Inner projections for two particles in a three-dimensional trap, with dipolar repulsion

Two particles in ℝ³ have H = ½(p₁² + p₂² + r₁² + r₂²) + V in oscillator units, with V = 30/r³ at distance r. E is the lowest level with relative angular momentum 1 (as for polarized fermions) and an unexcited centre of mass.

Bounds are rounded outwards (lower ones down, upper ones up). Gaps come from the printed numbers.

Write the state as f(r) times the free r exp(−r²/4). On f, H = 4 + K + V, and means ⟨…⟩ have the weight r⁴ exp(−r²/2). Here Krᵏ = k rᵏ − k(k + 3) rᵏ⁻², so Kr = −4/r + r and Kr² = −10 + 2r². Its levels are 0, 2, 4, 6, … ⟨Krᵏ⟩ = 0 and ⟨r⟩ = μ = (8/3)√(2/π) ≈ 2.127692 give ⟨r⁻¹⟩ = (1/4)μ, ⟨r²⟩ = 5, ⟨r³⟩ = 6μ, ⟨r⁴⟩ = 35, ⟨r⁵⟩ = 48μ, ⟨r⁶⟩ = 315 and ⟨r⁷⟩ = 480μ.

Schwarz's inequality gives V ≥ |g⟩⟨g|/⟨g²/V⟩ for any g. Choosing g = (K − ε)f makes this weaker repulsion solvable: it lifts as many of K's levels above ε as the quadratic form G = ⟨fg⟩ + ⟨g²/V⟩ has negative directions. Try f = 1, with Kf = 0 and 1/V = r³/30:
⟨r³f²⟩ = ⟨r³⟩ = 6μ.
So G ≈ 0.42554ε² − ε, negative from 0 to 2.350. K's next level is 2, so this proves only E − 4 ≥ 2.

At ε = 2.205, two levels must be lifted:
f = 1 − 0.0425r − 0.11r²
g = 0.17/r − 1.105 + 0.0512125r + 0.02255r²
⟨fg⟩ ≈ −0.3141
⟨g²/V⟩ ≈ 0.2242;
f = 1 − 2.09r + 1.16r²
g = 8.36/r − 13.805 + 2.51845r − 0.2378r²
⟨fg⟩ ≈ ⟨8.36/r − 31.2774 + 41.0685r − 21.51516r² + 3.418404r³ − 0.275848r⁴⟩ ≈ −13.0400
⟨g²/V⟩ ≈ ⟨2.329653r − 7.693987r² + 7.756217r³ − 2.450347r⁴ + 0.4302749r⁵ − 0.03992583r⁶ + 0.001884961r⁷⟩ ≈ 13.0339.
G ≈ [[−0.0899, 7.90×10⁻⁵], [7.90×10⁻⁵, −0.0061]] is negative definite, so E − 4 ≥ 2.205. Bazley's projection on 1, 2, 4, 8 and 16 of K's eigenfunctions gives 2.000, 2.173, 2.2020, 2.20702 and 2.2073085.

Building f from the first n of 1, r, r², …, with Rayleigh–Ritz in the same, encloses E − 4. Gaps are relative to V's shift of this level, about 2.21.
n | lower | upper | gap | time
2 | 1.99 | 2.72 | 33% | 10 ms
3 | 2.2055 | 2.2143 | 0.40% | 10 ms
4 | 2.2067 | 2.2087 | 0.090% | 10 ms
6 | 2.207268 | 2.207327 | 0.0027% | 20 ms
8 | 2.2073101 | 2.2073142 | 0.00019% | 30 ms
12 | 2.20731079 | 2.20731091 | 5.4×10⁻⁶% | 60 ms
16 | 2.2073108824 | 2.2073108870 | 2.1×10⁻⁷% | 0.11 s
So 6.2073108824 ≤ E ≤ 6.2073108870.